C–H stretches of methoxymethanol with 3 quanta

In methoxymethanol (SMILES COCO), with the dihedrals O–C–O–C near 65° and O–C–O–H near 65°, take 3 C–H bonds that share their C atom, namely those of the CH₃ group, and no other motion. With Δrᵢ a bond's extension and Morse parameters a = (1.93, 1.95, 1.97) Å⁻¹, let xᵢ = aᵢΔrᵢ ∈ ℝ, pᵢ = −i∂/∂xᵢ and yᵢ = 1 − exp(−xᵢ). Masses, angles and B3LYP/def2-SVP force constants, rounded, give in cm⁻¹

H = 67.5p₁² + 68.9p₂² + 70.4p₃² − 3.47p₁p₂ − 3.42p₁p₃ − 3.36p₂p₃ + 36300y₁² + 34300y₂² + 32400y₃² + 410y₁y₂ + 430y₁y₃ + 570y₂y₃.

With eigenvalues E₀ ≤ E₁ ≤ … counted by multiplicity, enclose the cluster E₁₀ to E₁₉, in which the bonds share 3 quanta. All claims are about this model, not about experiment.

Bounds, including derived ones and the highest Ritz value, are rounded outwards (lower ones down, upper ones up), and the fraction paid for each cross term is rounded up. Percentages come from the printed numbers.

Uncoupled, the Morse levels are 3130.655(v + ½) − 67.5(v + ½)² for bond 1, 3074.586(v + ½) − 68.9(v + ½)² for bond 2 and 3020.569(v + ½) − 70.4(v + ½)² for bond 3. In products of those states the cluster's diagonal energies are 13146.4 for |300⟩; 13359.2 for |210⟩; 13302.4 for |201⟩; 13297.7 for |120⟩; 13379.8 for |111⟩; 13180.9 for |102⟩; 12961.9 for |030⟩; 13182.9 for |021⟩; 13122.9 for |012⟩; 12781.9 for |003⟩. Moving one quantum gives elements such as ⟨300|H|210⟩ = −45.8, ⟨300|H|201⟩ = −42.8, ⟨210|H|201⟩ = −22.1, ⟨210|H|120⟩ = −53.0 and ⟨210|H|111⟩ = −36.3; for harmonic bonds 1 and 2 with a single quantum it would be −1.735·22.75 + 205/22.75 = −30.5, where 22.75 is the geometric mean of √(36300/67.5) and √(34300/68.9). The eigenvalues of this block are the usual local-mode estimate, and are not bounds.

To count levels, pay for each cross term out of its two squares (2|ab| ≤ a² + b²). That leaves (0.949, 0.949, 0.95) of the pᵢ² terms and (0.987, 0.985, 0.984) of the yᵢ² terms, so H is at least a sum of Morse oscillators with levels 3029.890(v + ½) − 64.0575(v + ½)² for bond 1, 2972.610(v + ½) − 65.3861(v + ½)² for bond 2 and 2920.439(v + ½) − 66.88(v + ½)² for bond 3. It gives E₁₀ ≥ 12371.1, which is 398 too low. But it has just 20 states with at most 3 quanta, and the lowest of the others, |004⟩, proves E₂₀ ≥ 14756.5.

That is 1334 above the highest Ritz value in those 20 products, 13422.32, so Temple's inequality, with that Ritz vector's variance, gives E₁₉ ≥ 13410.08. For the other levels it would divide by spacings inside the cluster. Lehmann's method needs only the outer gap: if (H − λ)(H − 14756.5) is negative on a j-dimensional space, then E_(20−j) > λ. The table gives the distance between Lehmann's and Ritz's bounds before rounding (but with their floating-point margins), for three levels and for the widest in the cluster, which is also given relative to the cluster's spread of 650.

quanta in the basis | functions | E₀ | E₁₀ | E₁₉ | widest | widest/spread | time
≤ 3 | 20 | 0.0053 | 10 | 12 | 20 | 3.1% | 50 ms
≤ 5 | 56 | 7.2×10⁻⁵ | 1.7 | 1.8 | 3.3 | 0.51% | 80 ms
≤ 7 | 120 | 2.5×10⁻⁶ | 0.043 | 0.041 | 0.054 | 0.0083% | 200 ms
≤ 9 | 220 | 8.8×10⁻⁷ | 0.0022 | 0.0013 | 0.0022 | 0.00034% | 700 ms

The best enclosures are 4560.77471 ≤ E₀ ≤ 4560.77472 and the following. The last column is the Ritz state's weight on products with all quanta in one bond, uncertified.

level | enclosure | block's eigenvalue | which is | weight
E₁₀ | [12769.3544, 12769.3567] | 12772.90 | too high | 0.97
E₁₁ | [12944.4011, 12944.4032] | 12948.15 | too high | 0.94
E₁₂ | [13081.9974, 13081.9996] | 13086.44 | too high | 0.08
E₁₃ | [13117.4691, 13117.4710] | 13121.42 | too high | 0.74
E₁₄ | [13171.9005, 13171.9023] | 13175.43 | too high | 0.10
E₁₅ | [13199.5557, 13199.5574] | 13202.38 | too high | 0.05
E₁₆ | [13267.8397, 13267.8414] | 13271.62 | too high | 0.05
E₁₇ | [13319.6626, 13319.6642] | 13322.36 | too high | 0.04
E₁₈ | [13390.8704, 13390.8718] | 13393.35 | too high | 0.01
E₁₉ | [13419.4351, 13419.4365] | 13421.94 | too high | 0.01

The same calculation encloses the lower clusters. The lowest 3 levels of a cluster span [147.09, 147.10] with 1 quantum, [200.09, 200.10] with 2 and [312.64, 312.65] with 3. So for these C–H bonds the span provably grows from 1 to 3 quanta.

Gaps and ratios use the printed bounds unless stated. Intermediate decimals and uncertified values are each rounded from full precision.